Ising model on the kagome bilayer, with J₁, J₁′, J₂ and h

The infinite kagome bilayer consists of the integer points (x, y, z) with z = 0 or 1, and x and y not both even, with metric R² = x² + xy + y² + z². Each site has a spin σ = ±1, and H = Σ J σᵢσⱼ − Σ h σᵢ, counting each pair once, with couplings labelled by symmetry class.

class | R² | example | pairs per site
1 | 1 | (1,0,0) to (0,1,0), Δz = 0 | 2
1′ | 1 | (1,0,0) to (1,0,1), Δz = ±1 | 1/2
2 | 2 | (0,1,0) to (1,0,1) | 2

Bound the ground-state energy per site, E₀, for (J₁, J₁′, J₂, h) = (4, 4, 4, 1), (6, 5, −3, 2), (5, −4, −1, 1) and (−6, 2, −2, 1).

With spatial averages M = ⟨σ⟩ and C = ⟨σᵢσⱼ⟩, the energy per site is E = 2J₁C₁ + (1/2)J₁′C₁′ + 2J₂C₂ − hM. An inequality that holds in every state of a small cluster can be averaged over all the cluster's symmetry images. That makes it a linear constraint on these moments in any configuration, periodic or not. Below, a, b, c, … are the values on a cluster's sites, in order, and brackets give the classes of their pairs. Each step adds a constraint that the last optimum violates, and minimizes E again. The steps were picked from a wider search, with the final certificate known.

For (4, 4, 4, 1), E = −M + 8C₁ + 2C₁′ + 8C₂. Term by term, E ≥ −19 at the moments (M, C₁, C₁′, C₂) = (1, −1, −1, −1).
On the pair a (0,1,0), b (1,0,1) [in class 2], L₁ = ⟨(1−a)(1−b)⟩ = 1 − 2M + C₂ ≥ 0. It was −2 at the last optimum; now linear programming gives E ≥ −18 at (0, −1, −1, −1).
On the triangle a (1,0,0), b (0,1,0), c (1,1,1) [ab in class 1; ac, bc in 2], ⟨(a+b+c)²⟩ = 3 + 2C₁ + 4C₂ ≥ 1, as the sum is odd, so L₂ = 1 + C₁ + 2C₂ ≥ 0. It was −2; now E ≥ −21/2 at (1/2, −1, −1, 0).
On (1,0,0), (1,0,1) [in class 1′], L₃ = ⟨(1−a)(1−b)⟩ = 1 − 2M + C₁′ ≥ 0. It was −1; now E ≥ −10 at (0, −1, −1, 0).
On (1,0,0), (0,1,0), (1,1,0) [all pairs in class 1], (a+b+c)² ≥ 1 gives L₄ = 1 + 3C₁ ≥ 0. It was −2; now E ≥ −22/3 at (0, −1/3, −1, −1/3).
On (1,0,0), (0,1,0), (1,0,1) [ab in 1; ac in 1′; bc in 2], (a+b+c)² ≥ 1 gives L₅ = 1 + C₁ + C₁′ + C₂ ≥ 0. It was −2/3; now E ≥ −19/3 at (1/3, −1/3, −1/3, −1/3).
On a (1,0,0), b (0,1,0), c (1,1,0), d (1,0,1), e (0,1,1) [ab, ac, bc, de in 1; ad, be in 1′; ae, bd, cd, ce in 2], ⟨(a+b+c+d+e)²⟩ = 5 + 8C₁ + 4C₁′ + 8C₂ ≥ 1, so L₆ = 1 + 2C₁ + C₁′ + 2C₂ ≥ 0. It was −2/3; now E ≥ −5 at (1/3, −1/3, 1/3, −1/3).
On a (1,0,0), b (0,1,0), c (1,1,0), d (1,0,1), e (0,1,1), f (1,1,1) [ab, ac, bc, de, df, ef in 1; ad, be, cf in 1′; ae, af, bd, bf, cd, ce in 2], ⟨(a+b+c+d+e+f−1)²⟩ = 7 − 12M + 12C₁ + 6C₁′ + 12C₂ ≥ 1, so L₇ = 1 − 2M + 2C₁ + C₁′ + 2C₂ ≥ 0. It was −2/3; now E ≥ −14/3 at (0, −1/3, 1/3, −1/3).
The certificate is E + 14/3 = 2L₂ + (2/3)L₄ + (3/2)L₆ + (1/2)L₇, in which no term is negative. From above, a search of periodic cells suggests σ = −1 only at (1,1,0), (0,1,1), (1,1,1), with periods (2,0,0), (0,2,0) (6-site cell). Per cell 8 of 12, 1 of 3 and 8 of 12 pairs are antiparallel, which matches the optimum, so E₀ = −14/3.
Relative to the ordering energy (a uniformly random configuration’s energy minus this one’s), 14/3, the gap went 307%, 286%, 125%, 114%, 57%, 36%, 7.1%, 0, and dropping one constraint reopens it to 29% (L₂), 29% (L₄), 21% (L₆) or 7.1% (L₇). For general couplings the multipliers are (2J₂ − J₁′)/2 on L₂, (4J₁ − J₁′ − 2J₂)/6 on L₄, (J₁′ − h)/2 on L₆ and h/2 on L₇. Varying h alone, the proof holds for 0 ≤ h ≤ 4. Above 4 the structure is beaten by σ = −1 only where x ≡ 0 mod 2 (6-site cell), with moments (1/3, −1/3, 1, −1/3).

For (6, 5, −3, 2), E = −2M + 12C₁ + (5/2)C₁′ − 6C₂. With L₁ to L₇, E ≥ −25/2 at (0, −1/3, −1, 1).
On the sites of L₂, (a+b−c)² ≥ 1 gives L₈ = 1 + C₁ − 2C₂ ≥ 0. It was −4/3; now E ≥ −17/2 at (0, −1/3, −1, 1/3).
The certificate is E + 17/2 = L₃ + 3L₄ + 3L₈ + (3/2)(1 + C₁′). Take σ = −1 only where x + z ≡ 1 mod 2 (6-site cell). Per cell 8 of 12, 3 of 3 and 4 of 12 pairs are antiparallel, which matches the optimum, so E₀ = −17/2.
Relative to the ordering energy, 17/2, the gap went 47%, 0, and dropping one constraint reopens it to 12% (L₄) or 47% (L₈). Dropping just L₃ costs nothing. As M = −(1/2)L₃ + (1/2)(1 + C₁′), any configuration within ε of E₀ has −(1/2)ε ≤ M ≤ (1/3)ε.

For (5, −4, −1, 1), E = −M + 10C₁ − 2C₁′ − 2C₂. With L₁ to L₈, E ≥ −20/3 at (2/3, −1/3, 1, 1/3).
On (1,0,0), (0,1,0) [in class 1], L₉ = ⟨(1−a)(1−b)⟩ = 1 − 2M + C₁ ≥ 0. It was −2/3; now E ≥ −19/3 at (1/3, −1/3, 1, 1/3).
On the sites of L₅, (a+b−c)² ≥ 1 gives L₁₀ = 1 + C₁ − C₁′ − C₂ ≥ 0. It was −2/3; now E ≥ −5 at (1/3, −1/3, 1, −1/3).
The certificate is E + 5 = (5/2)L₄ + (1/2)L₉ + 2L₁₀. Take σ = −1 only where x ≡ 0 mod 2 (6-site cell). Per cell 8 of 12, 0 of 3 and 8 of 12 pairs are antiparallel, which matches the optimum, so E₀ = −5.
Relative to the ordering energy, 5, the gap went 33%, 27%, 0, and dropping one constraint reopens it to 54% (L₄), 6.7% (L₉) or 27% (L₁₀). For general couplings the multipliers are (4J₁ + 4J₂ − h)/6 on L₄, h/2 on L₉, −2J₂ on L₁₀ and (4J₂ − J₁′)/2 on (1 − C₁′). Varying J₁′ alone, the proof holds for J₁′ ≤ −4.

For (−6, 2, −2, 1), E = −M − 12C₁ + C₁′ − 4C₂. With L₁ to L₁₀, E ≥ −17 at (0, 1, −1, 1).
On the sites of L₅, (a−b+c)² ≥ 1 gives L₁₁ = 1 − C₁ + C₁′ − C₂ ≥ 0. It was −2; now E ≥ −16 at (1, 1, 1, 1).
The certificate is E + 16 = (1/2)L₃ + (1/2)L₁₁ + (23/2)(1 − C₁) + (7/2)(1 − C₂). Take σ = +1 everywhere. Per cell 0 of 12, 0 of 3 and 0 of 12 pairs are antiparallel, which matches the optimum, so E₀ = −16.
Relative to the ordering energy, 16, the gap went 6.3%, 0, and dropping one constraint reopens it to 6.3% (L₁₁). Dropping just L₃ costs nothing. As C₁′ = 1 + L₁₁ − (1 − C₁) − (1 − C₂), and C₁′ ≤ 1 always, any configuration within ε of E₀ has 1 − (2/7)ε ≤ C₁′ ≤ 1.

The searches whose results were kept took 0.3 s.